The equation of state of the Hubbard model on a chain with four-rings and four sites per cell

Spin-½ electrons move on an infinite one-dimensional lattice with sites A, B, C and D in each cell. Each cell's bonds, with the far end's cell offset in brackets, are of four types:
  α: A–C
  β: A–D, B–C
  γ: B–D
  δ: B–B(1), D–D(1)
Coordination numbers are 2 for A and C, and 4 for B and D.

  H = −Σ_bonds t T_ij + Σ_sites U d_i,

with T_ij = Σ_σ (c†_iσ c_jσ + h.c.), n_i = n_i↑ + n_i↓ and d_i = n_i↑ n_i↓. Here t = 1 and U = 8. Let e(n) be the ground-state energy per site at n electrons per site. What do bounds on it prove about the chemical potential, the charge gap at n = 1 and phase separation?

Bounds are rounded outwards (lower ones down, upper ones up), and the lines' intercepts down. Percentages come from the printed numbers.

Lower bounds come from Anderson's argument. In a symmetry-averaged state equivalent terms have equal means, so one cell of H − μ Σ n_i has the same mean as any cluster operator h with the same total coefficient for each type of term. That mean is at least the lowest level of h over all particle numbers, or the sum of these if several clusters share h. The equivalent sites are A ~ C and B ~ D. The coefficients are optimized on the sites A0 B0 C0 D0 (I) and B0 D0 B1 D1 (II), and then on B0 D0 A1 B1 C1 D1 B2 D2, there with T_ij and S_i·S_j allowed on further pairs (S_i the spin at i), in 4 s a point. Sites are named by position, so B1 is site B of cell 1. Upper bounds are from matrix-product states of bond dimension up to 56. The gap between the two is given relative to the energy that the upper bound gains over uncorrelated sites, filled at random so as to minimize just the on-site terms.

At n = 1, with sites numbered from 1 as listed, the coefficients on four sites, at μ = 4.24, round to
  h on I = −T_13 − 2(T_14 + T_23)/2 − 0.3 T_24 + 16(d_1 + d_3)/2 − 0.18(d_2 + d_4)/2 − 8.48(n_1 + n_3)/2 − 0.39(n_2 + n_4)/2.
  h on II = −0.7(T_12 + T_34)/2 − 2(T_13 + T_24)/2 + 16.18(d_1 + d_2 + d_3 + d_4)/4 − 8.09(n_1 + n_2 + n_3 + n_4)/4.
With 0, 1, 2, … electrons the lowest levels are about 0.00, −5.44, −9.46, −10.17, −10.669, −10.653, −10.42, −6.88, −1.92 on I; 0.00, −3.37, −6.34, −8.20, −9.758, −8.20, −6.34, −3.37, 0.00 on II. The proved minima give e ≥ [−10.6692 − 9.7579 + 4.24 × 4]/4 ≥ −0.867.

The table's other lower bounds, including all those on 8 sites, come from separate certificates that are not shown. Unless stated otherwise, what follows uses the better lower bound in each row. Each certificate holds at every density, as a line of slope μ below e(n).
n | lower bound, 4 sites | lower bound, 8 sites | upper bound | uncorrelated sites | gap | the better bound's line
1/8 | −0.427 | −0.412 | −0.386 | 0 | 6.7% | −0.049 − 2.909n
1/4 | −0.780 | −0.712 | −0.645 | 0 | 10% | −0.338 − 1.498n
1/2 | −1.267 | −0.933 | −0.897 | 0 | 4.0% | −0.728 − 0.411n
5/8 | −1.242 | −0.955 | −0.881 | 0 | 8.4% | −1.193 + 0.38n
3/4 | −1.185 | −0.890 | −0.779 | 0 | 14% | −1.385 + 0.659n
1 | −0.867 | −0.477 | −0.419 | 0 | 14% | −4.477 + 4n
5/4 | 0.815 | 1.110 | 1.224 | 2.000 | 15% | −8.068 + 7.342n
Exactly, e(0) = 0 and e(2) = 8.

Since e is convex, its slopes on either side of n lie between those of any chords to a lower and a higher density. The best chords give:
  n = 1/8: μ ≥ (−0.412 − 0)/0.125 ≥ −3.30 and μ ≤ (−0.645 + 0.412)/0.125 ≤ −1.86
  n = 1/4: μ ≥ (−0.712 + 0.386)/0.125 ≥ −2.61 and μ ≤ (−0.897 + 0.712)/0.25 ≤ −0.74
  n = 1/2: μ ≥ (−0.933 + 0.645)/0.25 ≥ −1.16 and μ ≤ (−0.881 + 0.933)/0.125 ≤ 0.42
  n = 5/8: μ ≥ (−0.955 + 0.897)/0.125 ≥ −0.47 and μ ≤ (−0.779 + 0.955)/0.125 ≤ 1.41
  n = 3/4: μ ≥ (−0.890 + 0.897)/0.25 ≥ 0.02 and μ ≤ (−0.419 + 0.890)/0.25 ≤ 1.89
  n = 1: μ ≥ (−0.477 + 0.779)/0.25 ≥ 1.20 and μ ≤ (1.224 + 0.477)/0.25 ≤ 6.81
  n = 5/4: μ ≥ (1.110 + 0.419)/0.25 ≥ 6.11 and μ ≤ (8 − 1.110)/0.75 ≤ 9.19
The charge gap at n = 1, the jump of the slope, is at most 6.81 − 1.20 = 5.61. Chords cannot show that it is positive.

If two densities coexist, e is linear between them. That rules out these pairs, and any that enclose them:
  0 and 1/4: mixed with weights 1/2 and 1/2, they have energy at least −0.356, but e(1/8) ≤ −0.386;
  1/8 and 1/2: mixed with weights 2/3 and 1/3, they have energy at least −0.586, but e(1/4) ≤ −0.645;
  1/4 and 5/8: mixed with weights 1/3 and 2/3, they have energy at least −0.874, but e(1/2) ≤ −0.897;
  1/2 and 1: mixed with weights 1/2 and 1/2, they have energy at least −0.705, but e(3/4) ≤ −0.779;
  3/4 and 5/4: mixed with weights 1/2 and 1/2, they have energy at least 0.110, but e(1) ≤ −0.419;
  1 and 2: mixed with weights 3/4 and 1/4, they have energy at least 1.642, but e(5/4) ≤ 1.224.

At a given μ the density minimizes e − μn. A line a + sn and a trial value Φ of e − μn then require a + (s − μ)n ≤ Φ.
  At μ = −1 the state with n = 1/2 reaches −0.397, so n ≥ (−0.397 + 0.049)/(−2.909 + 1) ≥ 0.18 and n ≤ (−0.397 + 0.728)/(−0.411 + 1) ≤ 0.57.
  At μ = 1 the state with n = 3/4 reaches −1.529, so n ≥ (−1.529 + 0.728)/(−0.411 − 1) ≥ 0.56 and n ≤ (−1.529 + 4.477)/(4 − 1) ≤ 0.99.
  At μ = 3 the state with n = 1 reaches −3.419, so n ≥ (−3.419 + 1.385)/(0.659 − 3) ≥ 0.86 and n ≤ (−3.419 + 4.477)/(4 − 3) ≤ 1.06.
  At μ = 5.5 the state with n = 1 reaches −5.919, so n ≥ (−5.919 + 4.477)/(4 − 5.5) ≥ 0.96 and n ≤ (−5.919 + 8.068)/(7.342 − 5.5) ≤ 1.17.